A particle in a wavy disc with the harmonics 1 and 5

A hard wall follows (0.6ρ cos t, ρ sin t), with ρ = 1 + 0.15 cos t − 0.05 cos 5t. Bound the lowest eigenvalue λ of the continuum −∇² inside.

Bounds, including those on the sums u and v, are rounded outwards (lower ones down, upper ones up). Percentages come from the printed bounds.

The area is 0.6075π, so Faber–Krahn gives λ ≥ 9.519. In polar coordinates, these two sums solve −∇²ψ = k²ψ exactly, for k = 3.24 and 3.36:

u = J₀(3.24r) + 0.36 J₁(3.24r) cos θ − 0.71 J₂(3.24r) cos 2θ − 0.4 J₃(3.24r) cos 3θ + 0.3 J₄(3.24r) cos 4θ − 2.1 J₅(3.24r) cos 5θ
v = J₀(3.36r) + 0.39 J₁(3.36r) cos θ − 0.62 J₂(3.36r) cos 2θ − 0.43 J₃(3.36r) cos 3θ + 0.32 J₄(3.36r) cos 4θ − 1.9 J₅(3.36r) cos 5θ

Along the part of the wall that symmetry doesn't repeat, with each term rounded to four decimals and left out if that gives zero:

t | r, θ | u on the wall | v on the wall
0° | 0.660, 0.0° | 0.1449 + 0.2030 − 0.2717 − 0.0607 + 0.0129 − 0.0202 = 0.0082 | 0.1006 + 0.2158 − 0.2471 − 0.0711 + 0.0157 − 0.0216 = −0.0077
15° | 0.718, 24.1° | 0.0406 + 0.1758 − 0.1985 − 0.0226 − 0.0019 + 0.0150 = 0.0084 | −0.0048 + 0.1842 − 0.1793 − 0.0264 − 0.0023 + 0.0160 = −0.0126
30° | 0.846, 43.9° | −0.1603 + 0.1112 − 0.0129 + 0.0696 − 0.0298 + 0.0474 = 0.0252 | −0.2022 + 0.1111 − 0.0115 + 0.0802 − 0.0357 + 0.0502 = −0.0079
45° | 0.941, 59.0° | −0.2764 + 0.0593 + 0.1625 + 0.1269 − 0.0232 − 0.0412 = 0.0079 | −0.3101 + 0.0554 + 0.1415 + 0.1447 − 0.0275 − 0.0433 = −0.0393
60° | 0.962, 70.9° | −0.2974 + 0.0346 + 0.2711 + 0.1109 + 0.0104 − 0.1056 = 0.0240 | −0.3287 + 0.0316 + 0.2348 + 0.1261 + 0.0124 − 0.1110 = −0.0348
75° | 0.969, 80.9° | −0.3037 + 0.0163 + 0.3273 + 0.0613 + 0.0364 − 0.0781 = 0.0595 | −0.3342 + 0.0148 + 0.2831 + 0.0697 + 0.0432 − 0.0820 = −0.0054
90° | 1.000, 90.0° | −0.3303 + 0.3420 + 0.0496 = 0.0613 | −0.3568 + 0.2935 + 0.0586 = −0.0047
105° | 0.988, 99.1° | −0.3201 − 0.0149 + 0.3260 − 0.0631 + 0.0385 + 0.0845 = 0.0509 | −0.3483 − 0.0132 + 0.2807 − 0.0715 + 0.0455 + 0.0885 = −0.0183
120° | 0.871, 109.1° | −0.1936 − 0.0475 + 0.2673 − 0.0931 + 0.0077 + 0.0692 = 0.0100 | −0.2338 − 0.0468 + 0.2359 − 0.1070 + 0.0092 + 0.0732 = −0.0693
135° | 0.708, 121.0° | 0.0588 − 0.1002 + 0.1379 − 0.0715 − 0.0092 + 0.0118 = 0.0276 | 0.0135 − 0.1053 + 0.1247 − 0.0834 − 0.0111 + 0.0126 = −0.0490
150° | 0.596, 136.1° | 0.2634 − 0.1505 − 0.0092 − 0.0315 − 0.0090 − 0.0097 = 0.0535 | 0.2220 − 0.1620 − 0.0084 − 0.0370 − 0.0109 − 0.0104 = −0.0067
165° | 0.551, 155.9° | 0.3486 − 0.1911 − 0.1434 + 0.0118 − 0.0007 − 0.0044 = 0.0208 | 0.3102 − 0.2072 − 0.1318 + 0.0140 − 0.0009 − 0.0047 = −0.0204
180° | 0.540, 180.0° | 0.3693 − 0.2089 − 0.2087 + 0.0367 + 0.0063 + 0.0079 = 0.0026 | 0.3316 − 0.2269 − 0.1920 + 0.0434 + 0.0076 + 0.0085 = −0.0278

A fine grid with a bound on the second derivative proves u ≥ 0.0025 and v ≤ −0.0034 on the whole wall. As v(0) = 1, a nodal domain of v lies inside, so λ ≤ 3.36² = 11.2896. If u were negative somewhere inside, that nodal domain would have the level 3.24², and so by Faber–Krahn an area of at least 0.5509π. For r ≤ 0.25, |Jₘ(x)| ≤ (x/2)ᵐ/m! gives u ≥ J₀(0.81) − 0.209 > 0. The remaining area 0.545π is too small. So u is positive, and by Barta λ ≥ 3.24² = 10.4976. Linear programs for the coefficients, which must leave a margin for the gaps in the grid, give:

highest order | lower | upper | gap/upper | time
0 | 5.7 | 19.9 | 71% | 0.1 s
1 | 5.7 | 16.0 | 64% | 0.3 s
2 | 9.5 | 12.2 | 22% | 0.4 s
4 | 9.9 | 11.7 | 15% | 0.4 s
7 | 10.79 | 11.02 | 2.1% | 0.5 s
11 | 10.85 | 10.96 | 1.0% | 1.1 s
17 | 10.891 | 10.920 | 0.27% | 1.5 s

The best lower bound, 10.891, beats Faber–Krahn by 14%.